The magnetization curve of a spin-(½, 1) Heisenberg strip with two sites, two hexagons and one octagon per cell

Each cell n ∈ ℤ has spins aₙ and bₙ of lengths ½ and 1 (ħ = 1), and

H = H₀ − h Sᶻ_total, with H₀ = Σₙ [aₙ·bₙ + aₙ·bₙ₊₁ + bₙ·aₙ₊₂].

Bound M, the ground state's Sᶻ per cell, for h ≥ 0.

Bounds on energies, M and h are rounded outwards (lower ones down, upper ones up). Widths come from the printed bounds.

Let e(h) be the ground-state energy per cell. At h = 2, the translates of

K = 0.8 a₁·b₁ + 0.2 a₂·b₂ + a₁·b₂ + b₁·a₃ − 0.7 aᶻ₁ − 0.2 aᶻ₂ − 1.1 aᶻ₃ − 1.5 bᶻ₁ − 0.5 bᶻ₂

add up to H. The lowest sectors of K begin at −2.534 for total Sᶻ = −½ (18 states), −3.311 for ½ (18), −3.3255 for 3/2 (12) and −3.103 for 5/2 (5). So e(2) ≥ −3.326.

Below, L ≤ e comes in the same way from clusters of up to nine spins, with optimized weights. These are separate certificates, which are not printed, and L(2) = −2.984 improves on the bound from K. A matrix-product state with ⟨H₀⟩ ≤ ε and magnetization m (both rounded safely) gives e ≤ U = ε − hm, rounded up. Reversing all spins shows that M ≥ 0 for h > 0. A ground state at h is a trial state at h′, so (h′ − h)M ≤ U(h) − L(h′), and the best h′ on each side gives the last column. A cluster certificate proves M = 1.5 for h > 4.501.

h | ε | m | U | L | proved M
0 | −1.9188 | 0.5 | −1.9188 | −1.981 | within ±0.54
0.4 | −1.9188 | 0.5 | −2.1188 | −2.176 | 0.34 to 0.55
0.8 | −1.9188 | 0.5 | −2.3188 | −2.377 | 0.42 to 0.56
1.2 | −1.9188 | 0.5 | −2.5188 | −2.579 | 0.44 to 0.59
1.6 | −1.9188 | 0.5 | −2.7188 | −2.78 | 0.46 to 0.63
2 | −1.9188 | 0.5 | −2.9188 | −2.984 | 0.46 to 0.72
2.4 | −1.6348 | 0.6277 | −3.1412 | −3.221 | 0.48 to 0.86
2.8 | −1.2916 | 0.7597 | −3.4187 | −3.488 | 0.54 to 0.98
3.2 | −0.8795 | 0.897 | −3.7499 | −3.823 | 0.66 to 1.10
3.6 | −0.3877 | 1.0415 | −4.1371 | −4.196 | 0.81 to 1.22
4 | 0.2369 | 1.2057 | −4.5859 | −4.625 | 0.97 to 1.35
4.4 | 1.0678 | 1.4031 | −5.1058 | −5.122 | 1.20 to 1.49
4.8 | 1.5 | 1.5 | −5.7 | −5.7 | 1.5

The trial states stay at m ≈ 1/2 (1/3 of saturation) from h = 0 to 2, but with U − L up to 0.0652 there, M is held only loosely. The trial state at h = 0 has, averaged over n, ⟨aᶻₙ⟩ = −0.369, ⟨bᶻₙ⟩ = 0.869, ⟨aₙ·bₙ⟩ = −0.644, ⟨aₙ·bₙ₊₁⟩ = −0.639 and ⟨bₙ·aₙ₊₂⟩ = −0.636.

At h = 1.2, the rows 0 and 2 give (−1.981 + 2.5188)/1.2 ≤ M ≤ (−2.5188 + 2.984)/0.8. That interval depends on the cluster (a run of sites in the order a₁, b₁, a₂, …) as follows.

best of up to three clusters of each length, by the sum of both L | L(0) | L(2) | M(1.2) | width, as a part of saturation | time
b₁…b₃ | −2.321 | −3.337 | 0.16 to 1.03 | 58% | 0.07 s
a₁…b₃ | −2.304 | −3.302 | 0.17 to 0.98 | 54% | 0.07 s
b₁…b₄ | −1.998 | −3.135 | 0.43 to 0.78 | 23% | 0.4 s
b₁…a₅ | −1.997 | −3.001 | 0.43 to 0.61 | 12% | 1 s
first table (up to 9 spins) | −1.981 | −2.984 | 0.44 to 0.59 | 10% | 2 s

The rounded table can't prove an exactly flat plateau, but it limits how wide one can be. A state of magnetization M has ⟨H₀⟩ ≥ L + hM for every row of the first table. To be a ground state it must lie at or below every trial energy, which is possible only between the fields listed here for chosen values of M.

M | ⟨H₀⟩ ≥ | lowest h | highest h
0 | −1.981 | 0 | (−1.9188 + 1.981)/0.5 ≤ 0.13
1/2 | −1.976 | 0 | (−1.2916 + 1.976)/(0.7597 − 0.5) ≤ 2.64
1 | −0.596 | (−0.596 + 1.2916)/(1 − 0.7597) ≥ 2.89 | (0.2369 + 0.596)/(1.2057 − 1) ≤ 4.05